Two-electron density-matrix bounds for hydrogen sulfide (H₂S) with S–H at 1.6 Å, (6e, 5o)

The model geometry is C2v, with these bond lengths in Å: each S–H 1.35. Angle: H1–S–H2 92°. From there S–H1 and S–H2 are set to 1.6 Å, the pieces moving rigidly. H is the Coulomb Hamiltonian of 6 electrons in the 5 natural orbitals of a ¹A₁ CASSCF/def2-SVP solution, with 6 inner orbitals (4 a₁, 1 b₁, 1 b₂) kept full. This finite model is defined by its integrals in double precision, and its lower bounds say nothing about the continuum.

Orbitals (C2v labels; main atomic weights):
1 (b₁): S 3pπ
2 (a₁): σ(S–H); S 3p 60%, H 1s 39%
3 (b₂): σ(S–H); S 3p 52%, H 1s 47%
4 (b₂): σ*(S–H); H 1s 53%, S 3p 47%
5 (a₁): σ*(S–H); H 1s 54%, S 3p 35%

The determinant Φ with occupations |22200⟩ lies at −398.5151 hartree. E is H's lowest singlet eigenvalue, in millihartree (mEh) from there, and −E will be called the correlation energy. How closely does each positivity condition bound E, and what does it forbid?

Energy bounds are rounded outwards (lower ones down, upper ones up). The gaps and percentages that follow come from the printed numbers, and are rounded down where marked ≥.

⟨H⟩ is linear in the one- and two-electron density matrices (the moments), so its minimum under conditions that every state obeys is a lower bound, here certified in interval arithmetic. The minimizing moments are called the optimum. With annihilators a, occupations n = a†a and their total N, ⟨B†B⟩ ≥ 0 for any linear combination B of monomials aa (D), a†a† (Q) or a†a (G). For aaa (T1) or a†aa (T2), the three-electron terms cancel in ⟨B†B + BB†⟩ ≥ 0. The moments are spin-invariant, and obey the sum rules ⟨X(N − 6)⟩ = ⟨XS_z⟩ = 0 for X = 1 or a†a. So the 6 electrons form 6 singlet and 9 triplet pairs, and the 4 holes 3 and 3. The 70 distinct moments fill blocks of these sizes.
operators | A₁ | A₂ | B₁ | B₂
D, Q, spin 0 | 7 | 2 | 2 | 4
D, Q, spin 1 | 2 | 2 | 2 | 4
G, spin 0 | 9 | 4 | 4 | 8
G, spin 1 | 9 | 4 | 4 | 8
T1, spin 1/2 | 12 | 8 | 8 | 12
T1, spin 3/2 | 2 | 4 | 2 | 2
T2, spin 1/2 | 38 | 24 | 25 | 38
T2, spin 3/2 | 14 | 12 | 10 | 14

H couples Φ by V = 142 mEh to a function with occupations |21111⟩ that lies Δ = 1098 above it, so those two alone reach about Δ/2 − √(V² + Δ²/4) = −18. Full CI (18 ¹A₁ functions) gives a state Ψ with the leading weights |22200⟩ 0.948, |21111⟩ 0.023, |22020⟩ 0.011, |20202⟩ 0.0083, |22002⟩ 0.0046, |20220⟩ 0.0036 and occupations 1.999, 1.952, 1.945, 0.054, 0.051. Ψ proves E ≤ −49.7665 and is numerically exact, so a lower bound's gap to that is its own slack. Among cheaper upper bounds, CISD (11 functions) gives −48.50 and CISDT (15 functions) gives −48.52.

In the ladder, Pauli caps each spin orbital at one electron. An eigenvalue is the least value of a condition's mean square over B with coefficients of norm 1, and the last column has those below −10⁻⁵ of the next two conditions, at each optimum.
conditions | E ≥ | gap | gap over −E | seconds | eigenvalues
D | −1061 | 1011.2335 | 2032% | 0.03 | Q −2.0, G −5.9
D+Pauli | −565 | 515.2335 | 1035% | 0.02 | Q −1.0, G −2.4
DQ | −84.9 | 35.1335 | 71% | 0.04 | G −0.23, T1 −0.098
DG | −53.59 | 3.8235 | 7.7% | 0.09 | Q −0.028, T1 −0.011
DQG | −51.228 | 1.4615 | 2.9% | 0.07 | T1 −0.0034, T2 −0.0061
DQG+T1 | −49.9195 | 0.1530 | 0.31% | 0.1 | T2 −0.00044
DQG+T2 | −49.7752 | 0.0087 | 0.017% | 0.2 | –
DQG+T1+T2 | −49.7751 | 0.0086 | 0.017% | 0.2 | –

D alone lets orbital 3 [σ(S–H)] hold 2.93 electrons, and Pauli closes 49% of the D gap.

The D+Pauli optimum violates Q, for example on orbitals 2, 3 [σ(S–H)]. Take B₁ = a†₂↑a†₃↓ and B₂ = a†₂↓a†₃↑.
rounded mean of | Ψ | D+Pauli
B₁†B₁ = (1−n₂↑)(1−n₃↓) = 1 − n₂↑ − n₃↓ + n₂↑n₃↓ | 0.012 | −0.273
B₂†B₂ = (1−n₂↓)(1−n₃↑) = 1 − n₂↓ − n₃↑ + n₂↓n₃↑ | 0.012 | −0.273
B₁†B₂ = a₃↓a₂↑a†₂↓a†₃↑ = a†₂↓a†₃↑a₃↓a₂↑ | −0.011 | 0.661
The last column's −0.273 for B₁ is already impossible, and the cross term makes it worse. For B = B₁ − B₂, ⟨B†B⟩ = −0.273 − 0.273 − 2×0.661 = −1.868, against 0.046 in Ψ. In all, Q closes 93% of the D+Pauli gap. Imposing this 2×2 block alone gives E ≥ −492, or 15% of the gain from Q. All of Q on these 2 orbitals gives E ≥ −400, or 34% of that gain.

The DQ optimum violates G, for example on orbitals 4, 5 [σ*(S–H)]. Take B₁ = a†₅↑a₄↓ and B₂ = a†₄↑a₅↓.
rounded mean of | Ψ | DQ
B₁†B₁ = n₄↓(1−n₅↑) = n₄↓ − n₄↓n₅↑ | 0.015 | −0.004
B₂†B₂ = (1−n₄↑)n₅↓ = n₅↓ − n₄↑n₅↓ | 0.013 | −0.005
B₁†B₂ = a†₄↓a₅↑a†₄↑a₅↓ = −a†₄↑a†₄↓a₅↓a₅↑ | −0.013 | −0.024
The last column's −0.005 for B₂ is already impossible, and the cross term makes it worse. For B = B₁ + B₂, ⟨B†B⟩ = −0.004 − 0.005 − 2×0.024 = −0.057, against 0.002 in Ψ. In all, G closes 96% of the DQ gap. Imposing this 2×2 block alone gives E ≥ −81.3, or 11% of the gain from G. All of G on these 2 orbitals gives E ≥ −81.1, or 11% of that gain.

The DG optimum violates Q, for example on orbitals 2 [σ(S–H)] and 5 [σ*(S–H)]. Take B₁ = a†₅↑a†₅↓ and B₂ = a†₂↑a†₂↓.
rounded mean of | Ψ | DG
B₁†B₁ = (1−n₅↑)(1−n₅↓) = 1 − n₅↑ − n₅↓ + n₅↑n₅↓ | 0.963 | 0.965
B₂†B₂ = (1−n₂↑)(1−n₂↓) = 1 − n₂↑ − n₂↓ + n₂↑n₂↓ | 0.013 | 0.008
B₁†B₂ = a₅↓a₅↑a†₂↑a†₂↓ = a†₂↑a†₂↓a₅↓a₅↑ | −0.092 | −0.121
In the last column the cross term's size exceeds the Cauchy–Schwarz limit √(0.965×0.008) = 0.088. For B = B₁ + 6B₂, ⟨B†B⟩ = 0.965 + 36×0.008 − 12×0.121 = −0.199, against 0.327 in Ψ. In all, Q closes 62% of the DG gap. Imposing this 2×2 block alone gives E ≥ −53.38, or 8.9% of the gain from Q. All of Q on these 2 orbitals gives E ≥ −53.33, or 11% of that gain.

The DQG optimum violates T1, for example on orbitals 2, 3 [σ(S–H)] and 5 [σ*(S–H)]. Take B₁ = a₅↑a₃↓a₃↑ and B₂ = a₅↑a₂↓a₂↑ (braces are anticommutators).
rounded mean of | Ψ | DQG
{B₁†, B₁} = n₃↑n₃↓n₅↑ + (1−n₃↑)(1−n₃↓)(1−n₅↑) = 1 − n₃↑ − n₃↓ − n₅↑ + n₃↑n₃↓ + n₃↑n₅↑ + n₃↓n₅↑ | 0.0195 | 0.0244
{B₂†, B₂} = n₂↑n₂↓n₅↑ + (1−n₂↑)(1−n₂↓)(1−n₅↑) | 0.0086 | 0.0066
{B₁†, B₂} = [n₅↑ + (1−n₅↑)]a†₃↑a†₃↓a₂↓a₂↑ = a†₃↑a†₃↓a₂↓a₂↑ | 0.0124 | 0.0147
In the last column the cross term's size exceeds the Cauchy–Schwarz limit √(0.0244×0.0066) = 0.0127. For B = B₁ − 2B₂, ⟨B†B + BB†⟩ = 0.0244 + 4×0.0066 − 4×0.0147 = −0.0080, against 0.0043 in Ψ. In all, T1 closes 90% of the DQG gap. Imposing this 2×2 block alone gives E ≥ −51.040, or 14% of the gain from T1. All of T1 on these 3 orbitals gives E ≥ −51.040, or 14% of that gain.

The DQG optimum violates T2, for example on orbitals 2, 3 [σ(S–H)] and 4 [σ*(S–H)]. Take B₁ = a†₃↓a₄↑a₂↑ and B₂ = a†₂↓a₄↑a₃↑.
rounded mean of | Ψ | DQG
{B₁†, B₁} = n₂↑(1−n₃↓)n₄↑ + (1−n₂↑)n₃↓(1−n₄↑) = n₃↓ − n₂↑n₃↓ + n₂↑n₄↑ − n₃↓n₄↑ | 0.0191 | 0.0244
{B₂†, B₂} = (1−n₂↓)n₃↑n₄↑ + n₂↓(1−n₃↑)(1−n₄↑) | 0.0082 | 0.0061
{B₁†, B₂} = −[n₄↑ + (1−n₄↑)]a†₂↑a†₂↓a₃↓a₃↑ = −a†₂↑a†₂↓a₃↓a₃↑ | −0.0124 | −0.0147
In the last column the cross term's size exceeds the Cauchy–Schwarz limit √(0.0244×0.0061) = 0.0122. For B = B₁ + 2B₂, ⟨B†B + BB†⟩ = 0.0244 + 4×0.0061 − 4×0.0147 = −0.0100, against 0.0023 in Ψ. In all, T2 closes 99.4% of the DQG gap. Imposing this 2×2 block alone gives E ≥ −50.719, or 35% of the gain from T2. All of T2 on these 3 orbitals gives E ≥ −50.446, or 54% of that gain.

The DQG+T1 optimum violates T2, for example on orbitals 3 [σ(S–H)] and 4, 5 [σ*(S–H)]. Take B₁ = a†₄↓a₅↑a₃↑ and B₂ = a†₅↓a₄↑a₃↑.
rounded mean of | Ψ | DQG+T1
{B₁†, B₁} = n₃↑(1−n₄↓)n₅↑ + (1−n₃↑)n₄↓(1−n₅↑) = n₄↓ − n₃↑n₄↓ + n₃↑n₅↑ − n₄↓n₅↑ | 0.01953 | 0.01981
{B₂†, B₂} = n₃↑n₄↑(1−n₅↓) + (1−n₃↑)(1−n₄↑)n₅↓ | 0.00834 | 0.00822
{B₁†, B₂} = −[n₃↑ + (1−n₃↑)]a†₅↑a†₅↓a₄↓a₄↑ = −a†₅↑a†₅↓a₄↓a₄↑ | −0.01276 | −0.01292
In the last column the cross term's size exceeds the Cauchy–Schwarz limit √(0.01981×0.00822) = 0.01276. For B = 2B₁ + 3B₂, ⟨B†B + BB†⟩ = 4×0.01981 + 9×0.00822 − 12×0.01292 = −0.00182, against 0.00006 in Ψ. In all, T2 closes 94% of the DQG+T1 gap. Imposing this 2×2 block alone gives E ≥ −49.9013, or 13% of the gain from T2. All of T2 on these 3 orbitals gives E ≥ −49.8657, or 37% of that gain.

The optima's moments, here and above, are uncertified. In this selection, n with no arrow counts both spins, and S is an orbital's spin.
rounded mean of | Ψ | DQG+T1+T2 | DQG+T1 | DQG | DQ
n₁ | 1.999 | 1.999 | 1.998 | 1.998 | 1.998
n₂ | 1.952 | 1.952 | 1.952 | 1.949 | 1.922
n₃ | 1.945 | 1.945 | 1.945 | 1.944 | 1.922
n₄ | 0.054 | 0.054 | 0.054 | 0.057 | 0.079
n₅ | 0.051 | 0.051 | 0.051 | 0.052 | 0.078
a†₄↑a†₄↓a₃↓a₃↑ | −0.103 | −0.104 | −0.105 | −0.123 | −0.169
a†₅↑a†₅↓a₂↓a₂↑ | −0.092 | −0.092 | −0.093 | −0.112 | −0.168
a†₅↑a†₅↓a₃↓a₃↑ | −0.067 | −0.067 | −0.067 | −0.063 | −0.066
S₂·S₃ | −0.017 | −0.017 | −0.017 | −0.013 | −0.007

So −49.7751 ≤ E ≤ −49.7665. CISD provably holds at least 48.50/51.228 ≥ 94.6% of the correlation energy by DQG, and 48.50/49.7751 ≥ 97.4% by DQG+T1+T2.